A sum of squares for two coupled anharmonic coordinates

(a) A particle in two dimensions has H = −∇² + V with V = x⁴/4 + x²y²/2 − xy/4 + y²/4 (ħ²/2m = 1). E₀ is its lowest energy. Enclose E₀ between a sum of squares and a Gaussian.
(b) As in (a), with V = x⁴/4 + x²y²/2 − xy/4 + y²/2.
(c) As in (a), with V = x⁴/4 + x²y²/2 − xy/4 + y².

Bounds are rounded outwards (lower ones down, upper ones up). Gaps and percentages come from the rounded numbers as printed.

(a) For any real vector field W, H = ΣAᵢ†Aᵢ + U with Aᵢ = ∂ᵢ + Wᵢ and U = V + div W − |W|². So E₀ ≥ min U.

W = (x/2, y/2) has div W = 1 and |W|² = x²/4 + y²/4, so
  U = x⁴/4 + x²y²/2 − x²/4 − xy/4 + 1
    = (1/4)(x² − 1/2)² + (1/2)(xy − 1/4)² + 29/32
and E₀ ≥ 29/32 > 0.906.

Upper bound. Let ψ² be Gaussian with covariance C = [[α, κ], [κ, β]] and mean 0, so that its kinetic energy is tr C⁻¹/4. Here ⟨V⟩ = 3α²/4 + αβ/2 + κ² − κ/4 + β/4. With α = 1/2, β = 3/4 and κ = 0, E₀ ≤ (1/2 + 1/3) + (3/16 + 3/16 + 3/16) = 67/48 < 1.396.

So 0.906 ≤ E₀ ≤ 1.396, a gap of 36% of the zero-point energy (1.37). Numerically (uncertified) E₀ ≈ 1.3684. On the same scale the lower bound misses it by 34%, and the upper by 2.0%.

(b) W = (2x/3, 2y/3) has div W = 4/3 and |W|² = 4x²/9 + 4y²/9, so
  U = x⁴/4 + x²y²/2 − 4x²/9 − xy/4 + y²/18 + 4/3
    = (1/4)(x² − 8/9)² + (1/2)(xy − 1/4)² + y²/18 + 2863/2592
and E₀ ≥ 2863/2592 > 1.104.

W = (5x/8 − y/16, 11y/16 − x/16) has div W = 21/16 and |W|² = 101x²/256 − 21xy/128 + 61y²/128, so
  U = x⁴/4 + x²y²/2 − 101x²/256 − 11xy/128 + 3y²/128 + 21/16
    = (1/4)(x² − 101/128)² + (1/2)(xy − 11/128)² + 3y²/128 + 75573/65536
and E₀ ≥ 75573/65536 > 1.153.

Upper bound. Here ⟨V⟩ = 3α²/4 + αβ/2 + κ² − κ/4 + β/2. With α = 1/2, β = 1/2 and κ = 0, E₀ ≤ (1/2 + 1/2) + (3/16 + 1/8 + 1/4) = 25/16 < 1.563.

So 1.153 ≤ E₀ ≤ 1.563, a gap of 27% of the zero-point energy (1.53). Numerically (uncertified) E₀ ≈ 1.5328. On the same scale the lower bounds 1.104 and 1.153 miss it by 28% and 25%, and the upper by 2.0%.

(c) W = (2x/3, 2y/3) has div W = 4/3 and |W|² = 4x²/9 + 4y²/9, so
  U = x⁴/4 + x²y²/2 − 4x²/9 − xy/4 + 5y²/9 + 4/3
    = (1/4)(x² − 8/9)² + (1/2)(xy − 1/4)² + 5y²/9 + 2863/2592
and E₀ ≥ 2863/2592 > 1.104.

W = (2x/3, y) has div W = 5/3 and |W|² = 4x²/9 + y², so
  U = x⁴/4 + x²y²/2 − 4x²/9 − xy/4 + 5/3
    = (1/4)(x² − 8/9)² + (1/2)(xy − 1/4)² + 3727/2592
and E₀ ≥ 3727/2592 > 1.437.

Upper bound. Here ⟨V⟩ = 3α²/4 + αβ/2 + κ² − κ/4 + β. With α = 1/2, β = 1/2 and κ = 0, E₀ ≤ (1/2 + 1/2) + (3/16 + 1/8 + 1/2) = 29/16 < 1.813.

So 1.437 ≤ E₀ ≤ 1.813, a gap of 21% of the zero-point energy (1.79). Numerically (uncertified) E₀ ≈ 1.7886. On the same scale the lower bounds 1.104 and 1.437 miss it by 38% and 20%, and the upper by 1.4%.